Choosing moments to bound the energy of the cation of isoindole in the Hubbard model

The neutral parent is C₈H₇N, with the SMILES c1ccc2c[nH]cc2c1. Its nine heavy atoms, numbered in that order, have one π orbital each, and the 10 bonds are 1–2–…–9, 1–9 and 4–8. The Hamiltonian is H = −t Σ hᵢⱼ + Σ εᵢnᵢ + U Σ nᵢ↑nᵢ↓, where hᵢⱼ = Σσ (c†ᵢσ cⱼσ + h.c.) hops along a bond. Here t = 1 and U = 4, so energies are in units of t. The site energy εᵢ is −3.5 on nitrogen 6, and 0 elsewhere.

E₀ is the lowest energy of this finite lattice model with nine π electrons. Which of eight families of constraints raise a lower bound on it most cheaply?

Bounds are rounded outwards (lower ones down, upper ones up), and in the table of candidates, shares between 1.5% and 2% are rounded down. Unless stated otherwise, gaps and percentages come from the printed numbers.

The Hückel levels are −4.043, −2.110, −1.206, −1.194, −0.295, 0.562, 1.295, 1.297 and 2.194, so nine free electrons leave an open shell, with one in the orbital at −0.295, at a total of −17.40. With the interaction, the best determinant found gives E₀ ≤ −8.655, and a Lanczos vector of spin 1/2 over 15,876 determinants gives E₀ ≤ −9.825. Their difference, 1.170, serves as the correlation energy.

A ground state chosen with total Sᶻ = ½ makes the matrix ⟨A†B⟩ positive semidefinite for A, B in any list of operators, and has ⟨A†(Σnᵢ − 9)⟩ = ⟨A†(Sᶻ − ½)⟩ = 0, so the least ⟨H⟩ under these conditions is a lower bound. The first list has 1, cᵢσ, nᵢ, nᵢ↑nᵢ↓, cᵢ↑cᵢ↓, the spins Sᵢ and their adjoints. Averaging over the symmetry (1↔2, 3↔9, 4↔8, 5↔7) leaves 263 unknown moments, and the bound is −15.338. No state has the optimal moments found. They make atom 6 empty, single and double with probabilities p₀ = 0.000, p₁ = 1.000 and p₂ = 0.000, for which Cauchy–Schwarz limits √(⟨h₅₆⟩² + ⟨h₆₇⟩²) to √(8p₁)(√p₀ + √p₂) = 0.00, yet they have √(1.320² + 1.320²) = 1.87.

At atom 4 the equations of motion are
  [c₄↑, H] = −c₃↑ − c₅↑ − c₈↑ + 4n₄↓c₄↑,
  [n₄↓c₄↑, H] = 4n₄↓c₄↑ − (n₄↓c₃↑ − S⁻₄c₃↓ + c†₃↓c₄↑c₄↓) − (n₄↓c₅↑ − S⁻₄c₅↓ + c†₅↓c₄↑c₄↓) − (n₄↓c₈↑ − S⁻₄c₈↓ + c†₈↓c₄↑c₄↓).
They suggest some of these eight candidates, each taken together with adjoints, spin-rotated images and i ↔ j:
- Hubbard operators: nᵢ↓cᵢ↑ on the 9 atoms
- bond hops: c†ᵢσ cⱼσ′ on the 10 bonds
- spin-dressed electrons: Sᶻᵢcⱼ↑ + S⁻ᵢcⱼ↓ on the 10 bonds
- charge-dressed electrons: nᵢcⱼ↑ on the 10 bonds
- spin twists: Sᵢ×Sⱼ on the 10 bonds
- spin-dressed Hubbard operators: Sᶻᵢ(nⱼ↓ − ½)cⱼ↑ + S⁻ᵢ(nⱼ↑ − ½)cⱼ↓ on the 10 bonds
- distant spin dressings: Sᶻᵢcₖ↑ + S⁻ᵢcₖ↓ on the 13 pairs i, k two bonds apart
- two-site density matrices: ρ ⪰ 0 on the 10 bonds

Each round tries every candidate left. The table gives the share of the remaining gap that it closes, and in brackets the moments that it adds. Of those that close at least 2% and a third of the round's largest share, the best per added moment is kept. A row ends when its family is kept, and too large means over 3500 moments. Nothing tried in round 6 reaches 2%, so we stop there. Figures for sets whose bounds aren't printed use unrounded values.

candidate | round 1 | round 2 | round 3 | round 4 | round 5 | round 6
Hubbard operators | 84% (112) | 74% (80)
bond hops | 76% (565) | 64% (545) | 1% (545) | 5% (486) | 2% (486) | 1.5% (410)
spin-dressed electrons | <0.1% (367) | 37% (335) | 50% (475)
charge-dressed electrons | 52% (348) | 30% (316) | 16% (456) | 11% (737) | 7% (1019) | too large
spin twists | 0% (91) | 18% (91) | <0.1% (91) | 3% (84) | 1.6% (77) | 0.1% (62)
spin-dressed Hubbard operators | 0.1% (400) | 14% (368) | 18% (475) | 31% (711)
distant spin dressings | <0.1% (548) | 18% (548) | 24% (678) | 32% (1120) | 41% (1461)
two-site density matrices | 37% (32)

round | added | moments | largest block | seconds for the kept set | E₀ ≥ | gap/correlation energy
1 | two-site density matrices | 295 | 14 | 0.3 | −13.298 | 297%
2 | Hubbard operators | 375 | 14 | 0.4 | −10.714 | 76%
3 | spin-dressed electrons | 850 | 20 | 0.9 | −10.267 | 38%
4 | spin-dressed Hubbard operators | 1561 | 30 | 5.1 | −10.132 | 26%
5 | distant spin dressings | 3022 | 43 | 18 | −10.007 | 16%

The spin-dressed electrons work together with the two-site density matrices: they raise the bound by 0.001 in round 1, but by 1.295 in round 2. Once the Hubbard operators are in, the gain from bond hops falls from 2.236 to 0.013. Leaving one family out of the final set multiplies its gap by 1.07 (two-site density matrices), 8.9 (Hubbard operators), 2.4 (spin-dressed electrons), 1.65 (spin-dressed Hubbard operators) and 1.69 (distant spin dressings).

Here are some uncertified moments of the optima found, beside the symmetry-averaged trial state's. Some spin correlations are left out.

moment | round 1 | round 2 | round 5 | trial state
⟨n₁⟩ | 1.000 | 0.959 | 0.960 | 0.965
⟨n₃⟩ | 0.994 | 0.957 | 0.944 | 0.952
⟨n₄⟩ | 0.994 | 0.950 | 0.952 | 0.961
⟨n₅⟩ | 0.849 | 0.875 | 0.868 | 0.846
⟨n₆⟩ | 1.328 | 1.519 | 1.552 | 1.553
⟨n₁↑n₁↓⟩ | 0.065 | 0.080 | 0.095 | 0.102
⟨n₃↑n₃↓⟩ | 0.061 | 0.072 | 0.088 | 0.097
⟨n₄↑n₄↓⟩ | 0.057 | 0.095 | 0.117 | 0.126
⟨n₅↑n₅↓⟩ | 0.027 | 0.051 | 0.062 | 0.057
⟨n₆↑n₆↓⟩ | 0.345 | 0.529 | 0.566 | 0.568
⟨h₁₂⟩ | 1.326 | 1.064 | 1.046 | 1.045
⟨h₁₉⟩ | 1.275 | 1.054 | 1.060 | 1.075
⟨h₃₄⟩ | 1.211 | 0.968 | 0.989 | 0.984
⟨h₄₅⟩ | 0.965 | 0.936 | 0.911 | 0.866
⟨h₄₈⟩ | 1.070 | 0.870 | 0.857 | 0.913
⟨S₁·S₂⟩ | – | – | −0.320 | −0.300
⟨S₁·S₉⟩ | – | – | −0.322 | −0.313
⟨S₃·S₄⟩ | – | – | −0.261 | −0.245
⟨S₄·S₅⟩ | – | – | −0.194 | −0.162

The mean occupations per one-electron orbital, each rounded on its own, are:

level | round 1 | round 2 | round 5 | trial state
−4.043 | 1.812 | 1.891 | 1.880 | 1.875
−2.110 | 1.977 | 1.875 | 1.860 | 1.860
−1.206 | 1.973 | 1.664 | 1.736 | 1.784
−1.194 | 1.969 | 1.701 | 1.758 | 1.767
−0.295 | 1.013 | 1.133 | 1.047 | 0.985
0.562 | 0.223 | 0.341 | 0.245 | 0.219
1.295 | 0.012 | 0.188 | 0.192 | 0.205
1.297 | 0.015 | 0.148 | 0.161 | 0.177
2.194 | 0.005 | 0.059 | 0.121 | 0.128

With the multipliers checked in interval arithmetic, the families kept give −10.007 ≤ E₀ ≤ −9.825.